The best order of 8 unequal ions in a linear harmonic trap

8 classical particles move on the x axis: 5 of kind A (charge q = 1, trap energy 0.5x²), 1 of kind B (charge q = 4, trap energy 0.5x²) and 2 of kind C (charge q = 6, trap energy 0.5x²). A pair at distance r adds qq′/r. Find the order in the ground state, and enclose its energy E₀.

Bounds, including the cost of other orders, are rounded outwards (lower ones down, upper ones up), and the closest rival's energy down and its slack up. Percentages come from the printed bounds.

Clusters first. Write each trap energy as kx²/2. The k total 8, so Lagrange's identity bounds the trap energy below by Σ_pairs kk′r²/16, and each pair can be minimized alone.
pair | number | energy | best r | minimum
AA | 10 | (1/16)r² + 1/r | 2 | 0.7500
AB | 5 | (1/16)r² + 4/r | 3.175 | 1.8899
AC | 10 | (1/16)r² + 6/r | 3.634 | 2.4764
BC | 2 | (1/16)r² + 24/r | 5.769 | 6.2403
CC | 1 | (1/16)r² + 36/r | 6.604 | 8.1770
So E₀ ≥ 62.37. The sum of a triple's three such pair energies has the minimum (certified as below) AAA 2.510 (×10), AAB 4.794 (×10), AAC 5.968 (×20), BAC 10.676 (×10), CAC 13.158 (×5), CBC 22.257 (×1). Each pair lies in 6 triples, and dividing the total by 6 gives E₀ ≥ 64.53. The 70 clusters of 4, divided by 15, give 66.60. The 56 clusters of 5, divided by 20, give 68.67.

In a fixed order each pair energy is convex in x′ − x, so it lies above its tangent at trial positions, a constant force qq′/r². The particles then decouple. With G the net force on one from the others, minimizing kx²/2 − Gx gives E ≥ E_trial − Σ (kx − G)²/(2k) for that whole order. Take CAAAAABC at −4.1, −1.92, −1.19, −0.53, 0.1, 0.77, 2.07, 4.8. For each later particle, a row gives the distance, the pair energy and the force on that particle.
C₁ | 2.18, 2.7523, 1.263 | 2.91, 2.0619, 0.709 | 3.57, 1.6807, 0.471 | 4.2, 1.4286, 0.34 | 4.87, 1.232, 0.253 | 6.17, 3.8898, 0.63 | 8.9, 4.0449, 0.454
A₂ | 0.73, 1.3699, 1.877 | 1.39, 0.7194, 0.518 | 2.02, 0.495, 0.245 | 2.69, 0.3717, 0.138 | 3.99, 1.0025, 0.251 | 6.72, 0.8929, 0.133
A₃ | 0.66, 1.5152, 2.296 | 1.29, 0.7752, 0.601 | 1.96, 0.5102, 0.26 | 3.26, 1.227, 0.376 | 5.99, 1.0017, 0.167
A₄ | 0.63, 1.5873, 2.52 | 1.3, 0.7692, 0.592 | 2.6, 1.5385, 0.592 | 5.33, 1.1257, 0.211
A₅ | 0.67, 1.4925, 2.228 | 1.97, 2.0305, 1.031 | 4.7, 1.2766, 0.272
A₆ | 1.3, 3.0769, 2.367 | 4.03, 1.4888, 0.369
B₇ | 2.73, 8.7912, 3.22
particle | G | kx | slack
C₁ | −4.12 | −4.1 | 0.00020
A₂ | −1.899 | −1.92 | 0.00022
A₃ | −1.114 | −1.19 | 0.0029
A₄ | −0.63 | −0.53 | 0.0050
A₅ | 0.175 | 0.1 | 0.0028
A₆ | 0.735 | 0.77 | 0.00061
B₇ | 2.027 | 2.07 | 0.00092
C₈ | 4.826 | 4.8 | 0.00034
The rows' pair energies sum to 17.0902 + 4.8514 + 5.0293 + 5.0207 + 4.7996 + 4.5657 + 8.7912, and the trap adds 25.0606. The minimum for CAAAAABC is therefore in [75.195, 75.209].

trial for CAAAAABC | lower | upper | gap/E₀
equal spacing 1.3 from −4.55, matched to the equilibrium | −103 | 91 | 258%
equilibrium rounded to 0.1 | 74.64 | 75.24 | 0.80%
equilibrium rounded to 0.01 | 75.195 | 75.209 | 0.019%
equilibrium rounded to 0.001 | 75.207944 | 75.207975 | 4.1×10⁻⁵%
Measured from the final upper bound, the cluster bounds leave 17%, 14%, 11% and 8.7%.

The closest rival, CAAAABAC, taken at −4.2, −2, −1.27, −0.62, 0.02, 1.17, 2.33, 4.57, has the unbalanced forces 0.015, 0.003, −0.047, −0.047, 0.103, −0.044, 0.02, −0.003, so it can't go below its energy less its slack, 76.987 − 0.009 = 76.978. Certifying all 84 orders (up to reflection) at their equilibria, in interval arithmetic, took 0.2 s. The table has the lowest 14 and the highest two.
rank | order | spacings | E, at least
1 | CAAAAABC | 2.19, 0.73, 0.65, 0.63, 0.67, 1.30, 2.74 | 75.207972
2 | CAAAABAC | 2.19, 0.73, 0.65, 0.65, 1.14, 1.16, 2.24 | 76.98
3 | CAAABAAC | 2.20, 0.73, 0.66, 1.09, 1.09, 0.74, 2.21 | 77.80
4 | BCAAAAAC | 2.52, 1.56, 0.67, 0.64, 0.65, 0.73, 2.20 | 78.00
5 | BAAAAACC | 1.76, 0.72, 0.65, 0.63, 0.67, 1.53, 3.03 | 78.93
6 | BACAAAAC | 1.82, 1.33, 1.37, 0.66, 0.65, 0.73, 2.21 | 80.96
7 | BAAAACAC | 1.77, 0.71, 0.65, 0.65, 1.35, 1.36, 2.30 | 81.50
8 | ACAAAABC | 1.30, 1.61, 0.68, 0.64, 0.67, 1.31, 2.73 | 82.08
9 | BAACAAAC | 1.79, 0.73, 1.26, 1.29, 0.67, 0.73, 2.23 | 82.42
10 | BAAACAAC | 1.77, 0.71, 0.66, 1.27, 1.28, 0.75, 2.25 | 82.60
11 | ABAAAACC | 1.14, 1.32, 0.67, 0.64, 0.67, 1.54, 3.02 | 83.47
12 | ACAAABAC | 1.29, 1.61, 0.68, 0.66, 1.15, 1.15, 2.24 | 84.05
13 | ACBAAAAC | 1.24, 2.19, 1.13, 0.64, 0.64, 0.72, 2.20 | 84.93
14 | ACAAAACB | 1.30, 1.62, 0.68, 0.64, 0.68, 1.58, 2.51 | 84.99
83 | AAABCCAA | 0.72, 0.62, 0.93, 1.87, 2.22, 1.11, 0.71 | 107.37
84 | AAACCBAA | 0.72, 0.62, 1.10, 2.19, 1.88, 0.94, 0.70 | 108.04
The first equilibrium's energy is at most 75.207973. So 75.207972 ≤ E₀ ≤ 75.207973, and the ground state is CAAAAABC. Any inequivalent order costs at least 1.7 more, about 2.3% of E₀.